A vacancy with 15 nuclei, in a field

An electron spin 1/2 has H = 90 Sᶻ + Σ A S·I (model values, MHz) with 3 × ¹¹B (I = 3/2, A = 20), 6 × ¹¹B (I = 3/2, A = 8) and 6 × ¹⁴N (I = 1, A = −4). Bound the lowest energy E at M = Sᶻ + Σ Iᶻ = −14, 0 and 14.

Bounds are rounded outwards (lower ones down, upper ones up), and the pieces' minima and the coefficients in Hψ/ψ are rounded down. Gains and percentages come from the printed bounds.

A star of bonds has no sign problem, so by Perron–Frobenius each group's total spin K is maximal in the lowest state, K = (9/2, 9, 6). Give each a piece A S·K + βSᶻ − μm, with m = Sᶻ + Kᶻ. These sum to H − μM if Σβ = 90 + 2μ, and then E ≥ μM + the sum of their minima. Their lower Breit–Rabi levels are −A/4 − μm − ½√(A²(K+½)² + 2Aβm + β²), or AK/2 ± β/2 − μm in the stretched states m = ±(K+½). With μ = 0, β = (72, 18, 0) gives E ≥ −86.707 − 48.228 − 12.000 = −146.935 at every M.

Barta's bound is E ≥ min Hψ/ψ for any ψ > 0, with the off-diagonal elements made negative. View a group as 2K qubits with n up, and take ψ = Π zⁿ. To the diagonal energy, flip-flops add −Σ|A|z(2K − n)/2 with the electron up, and −Σ|A|n/(2z) with it down.

M = −14. The basis state Sᶻ = −1/2, Kᶻ = (3/2, −9, −6) gives E ≤ −(90 + 20×3/2 − 8×9 + 4×6)/2 = −36. With μ = −4.6 the minima are:
  A = 20, β = 43, at m = −2: −5 − 9.2 − ½√(100² − 3440 + 43²) ≥ −60.051
  A = 8, β = 59, at m = −13/2: −2 − 29.9 − ½√(76² − 6136 + 59²) ≥ −59.833
  A = −4, β = −21.2, at m = −13/2 (stretched): −12 + 10.6 − 29.9 ≥ −31.300
So E ≥ −60.051 − 59.833 − 31.300 + 64.4 = −86.784. With z = (0.74, 0.21, 0.079), Hψ/ψ is at least:
  electron up, Σn = 5: −107.616 + 17.4n₁ + 4.84n₂ − 1.842n₃, least at (0, 0, 5): −116.826
  electron down, Σn = 6: 24 − 23.514n₁ − 23.048n₂ − 23.317n₃, least at (6, 0, 0): −117.084
So E ≥ −117.084 by Barta. Diagonalizing 49 states certifies [−79.540, −79.539], with ⟨Kᶻ⟩ ≈ (−1.28, −6.93, −5.69).

M = 0. The basis state Sᶻ = −1/2, Kᶻ = (9/2, 2, −6) gives E ≤ −(90 + 20×9/2 + 8×2 + 4×6)/2 = −110. With μ = −2.5 the minima are:
  A = 20, β = 30, at m = 3: −5 + 7.5 − ½√(100² + 3600 + 30²) ≥ −57.708
  A = 8, β = 71, at m = 3/2: −2 + 3.75 − ½√(76² + 1704 + 71²) ≥ −54.199
  A = −4, β = −16, at m = −11/2: 1 − 13.75 − ½√(26² − 704 + 16²) ≥ −20.300
So E ≥ −57.708 − 54.199 − 20.300 = −132.207. With z = (1.4, 1.4, 1), Hψ/ψ is at least:
  electron up, Σn = 19: −274.8 + 24n₁ + 9.6n₂, least at (0, 7, 12): −207.6
  electron down, Σn = 20: 24 − 17.143n₁ − 6.858n₂, least at (9, 11, 0): −205.725
So E ≥ −207.6 by Barta. Diagonalizing 252 states certifies [−126.851, −126.850], with ⟨Kᶻ⟩ ≈ (3.24, 2.92, −5.76).

M = 14. The basis state Sᶻ = −1/2, Kᶻ = (9/2, 9, 1) gives E ≤ −(90 + 20×9/2 + 8×9 − 4×1)/2 = −124. With μ = 1.9 the minima are:
  A = 20, β = 39.8, at m = 4: −5 − 7.6 − ½√(100² + 6368 + 39.8²) ≥ −79.593
  A = 8, β = 0, at m = 17/2: −2 − 16.15 − ½√(76² + 0²) ≥ −56.150
  A = −4, β = 54, at m = 1/2: 1 − 0.95 − ½√(26² − 216 + 54²) ≥ −29.002
So E ≥ −79.593 − 56.150 − 29.002 + 26.6 = −138.145. With z = (3.52, 10.3, 23.6), Hψ/ψ is at least:
  electron up, Σn = 33: −1648.8 + 45.2n₁ + 45.2n₂ + 45.2n₃, least at (9, 18, 6): −157.2
  electron down, Σn = 34: 24 − 12.841n₁ − 4.389n₂ + 1.915n₃, least at (9, 18, 7): −157.166
So E ≥ −157.2 by Barta. Diagonalizing 49 states certifies [−130.118, −130.117], with ⟨Kᶻ⟩ ≈ (4.42, 8.91, 1.14).

Each bound's distance from the upper end of E's enclosure, relative to that end's gain below the basis state. The last two bounds optimize a log ψ that is quadratic in the n's:
M | gain | pieces | Barta | quadratic, lower | quadratic, upper
−14 | 43.539 | 17% | 86% | −80.02 (1.1%) | −79.539 (<0.01%)
0 | 16.85 | 32% | 479% | −129.99 (19%) | −126.814 (0.21%)
14 | 6.117 | 131% | 443% | −133.23 (51%) | −130.079 (0.62%)